Ground-state bootstrap of an anharmonic well in a magnetic field

A spinless particle of unit mass and charge moves in ℝ², with ħ = 1, in a uniform field B = 0.5 across the plane. H = ½(p − A)² + V, with A = ½B(−y, x) and
  V = 0.5x² + 0.5y⁴ − 0.5x²y + 0.25x²y².
Bound the ground energy E₀ on both sides.

Bounds, including those on V and trial energies, are rounded outwards (lower ones down, upper ones up). Widths and growth factors come from the printed numbers, and keep two significant digits.

Expanded,
  H = 0.5p_x² + 0.5p_y² − 0.25xp_y + 0.25yp_x + 0.25x²y² + 0.5y⁴ − 0.5x²y + 0.53125x² + 0.03125y².
Means are averaged over the symmetry x → −x with complex conjugation. The equations of motion are
  i[H, x] = p_x + 0.25y
  i[H, y] = p_y − 0.25x
  i[H, p_x] = 0.25p_y − 0.5xy² + xy − 1.0625x
  i[H, p_y] = −0.25p_x − 0.5x²y − 2y³ + 0.5x² − 0.0625y
and stationarity gives
  O = x: ⟨p_x⟩ + 0.25⟨y⟩ = 0
  O = p_y: (−4⟨p_x⟩ − 8⟨x²y⟩ − 32⟨y³⟩ + 8⟨x²⟩ − ⟨y⟩)/16 = 0
  O = xy: ⟨xp_y⟩ + ⟨yp_x⟩ − 0.25⟨x²⟩ + 0.25⟨y²⟩ = 0
  O = xp_x: (16⟨p_x²⟩ + 4⟨xp_y⟩ + 4⟨yp_x⟩ − 8⟨x²y²⟩ + 16⟨x²y⟩ − 17⟨x²⟩)/16 = 0
  O = yp_y: (16⟨p_y²⟩ − 4⟨xp_y⟩ − 4⟨yp_x⟩ − 8⟨x²y²⟩ − 32⟨y⁴⟩ + 8⟨x²y⟩ − ⟨y²⟩)/16 = 0
No operator lowers the ground energy, so ⟨O†[H, O]⟩ ≥ 0:
  O = x − iy: −⟨xp_y⟩ + ⟨yp_x⟩ + 0.25⟨x²⟩ + 0.25⟨y²⟩ + 1 ≥ 0
  O = p_x + ip_y: (−4⟨p_x²⟩ − 4⟨p_y²⟩ − 8⟨x²yp_x⟩ + 8⟨xy²p_y⟩ − 32⟨y³p_x⟩ + 8⟨x²p_x⟩ − 16⟨xyp_y⟩ + 17⟨xp_y⟩ − ⟨yp_x⟩ + 4⟨x²⟩ + 52⟨y²⟩ − 8⟨y⟩ + 9)/16 ≥ 0
  O = p_x − ip_y: (4⟨p_x²⟩ + 4⟨p_y²⟩ + 8⟨x²yp_x⟩ − 8⟨xy²p_y⟩ + 32⟨y³p_x⟩ − 8⟨x²p_x⟩ + 16⟨xyp_y⟩ − 17⟨xp_y⟩ + ⟨yp_x⟩ + 4⟨x²⟩ + 52⟨y²⟩ − 8⟨y⟩ + 9)/16 ≥ 0
  O = p_x − ix: (−32⟨p_x²⟩ + 8⟨xp_y⟩ − 8⟨yp_x⟩ − 16⟨x²y²⟩ + 32⟨x²y⟩ − 34⟨x²⟩ + 8⟨y²⟩ − 16⟨y⟩ + 33)/32 ≥ 0
  O = p_y − iy: (−32⟨p_y²⟩ + 8⟨xp_y⟩ − 8⟨yp_x⟩ − 16⟨x²y²⟩ − 64⟨y⁴⟩ + 16⟨x²y⟩ + 8⟨x²⟩ + 94⟨y²⟩ + 17)/32 ≥ 0
Products of x and p are Weyl-ordered.

The lowest Landau level and V ≥ −0.001, which a sum of squares proves, give E₀ ≥ 0.249. With mixed moments, H equals 0.87 + v†Gv, where the positive pivots of G's Gaussian elimination show that it is a sum of squares:
  v = (ip_y, p_x, y², ixy, y, ix, 1), G = [0.5, 0.12, 0.08, 0, 0.5, −0.125, −0.075; 0.12, 0.5, 0, 0.23, 0.125, −0.51, 0; 0.08, 0, 0.5, −0.01, 0, 0, −0.25; 0, 0.23, −0.01, 0.25, 0, −0.25, 0.009; 0.5, 0.125, 0, 0, 0.53125, −0.13, −0.035; −0.125, −0.51, 0, −0.25, −0.13, 0.53125, 0; −0.075, 0, −0.25, 0.009, −0.035, 0, 0.14], pivots ≈ 0.50, 0.47, 0.49, 0.14, 0.018, 0.0092, 0.012
So E₀ ≥ 0.87.

By themselves, squares O†O with O above weight 2 add nothing, since their leading terms can't cancel. They count in the rows that impose both ⟨O†O⟩ ≥ 0 and ⟨O†[H, O]⟩ ≥ 0. The weights are 1 for x and y and 2 for each momentum. The table has the least and greatest ⟨H⟩ that the constraints allow, for all O up to a weight, from exactly checked semidefinite duals. The width between them is relative to E₀ − min V ≈ 1.07.

constraints | free moments | lower | upper | width | seconds
squares only | 16 | 0.896 | none | — | 0.05
both, weight 2 | 13 | 0.896 | 1.431 | 0.50 | 0.09
both, weight 3 | 27 | 1.0729 | 1.091 | 0.017 | 0.2
both, weight 4 | 43 | 1.0746503 | 1.07478 | 1.2×10⁻⁴ | 0.9
both, weight 5 | 70 | 1.07465687 | 1.07465701 | 1.3×10⁻⁷ | 4

A trial state with 46 oscillator states a mode gives E₀ ≤ 1.07465690. With constraints left out at weight 3, each bound's distance from the opposite end of the best interval, [1.07465687, 1.07465690], grows by the factor in brackets:

restriction | lower | upper
momenta appear in no product | 1.0694 (×3.0) | 1.394 (×20)
no O above weight 2 mixes variables | 1.039 (×20) | 1.169 (×5.8)
⟨O†[H, O]⟩ ≥ 0 only to weight 2, stationarity kept | 0.896 (×100) | 1.431 (×22)
⟨O†O⟩ only to weight 2 | 0.932 (×81) | 1.327 (×15)

With ⟨H⟩ at most the trial state's energy, the constraints bound other means, beside uncertified values.

mean of | certified at weight 3 | an optimum with squares only
L = xp_y − yp_x | [0.0125, 0.0161] | 0.0017
x² + y² | [0.850, 0.862] | 0.99
y | [0.104, 0.123] | 0.080
x² − y² | [0.1376, 0.1438] | 0.014
(x² + y²)² | [1.45, 1.57] | not fixed

The trial states (x + iy)ᵐ exp(−(x² + y²)/4v) have energies
  m = 0: 0.25/v + 0.5625v + 1.75v² ≤ 1.124 at v = 0.37
  m = 1: 0.5/v − 0.25 + 1.125v + 5.25v² ≤ 2.209 at v = 0.33
At B = 0, weight 3 and a trial state put the ground energy in [1.0474, 1.0496], so the diamagnetic shift is in [0.02505, 0.02726]. In other fields, at weight 3:

B | E₀ | ⟨xp_y − yp_x⟩
0.25 | [1.053, 1.074] | [0.0052, 0.0118]
0.75 | [1.103, 1.120] | [0.018, 0.029]
1 | [1.146, 1.161] | [0.023, 0.036]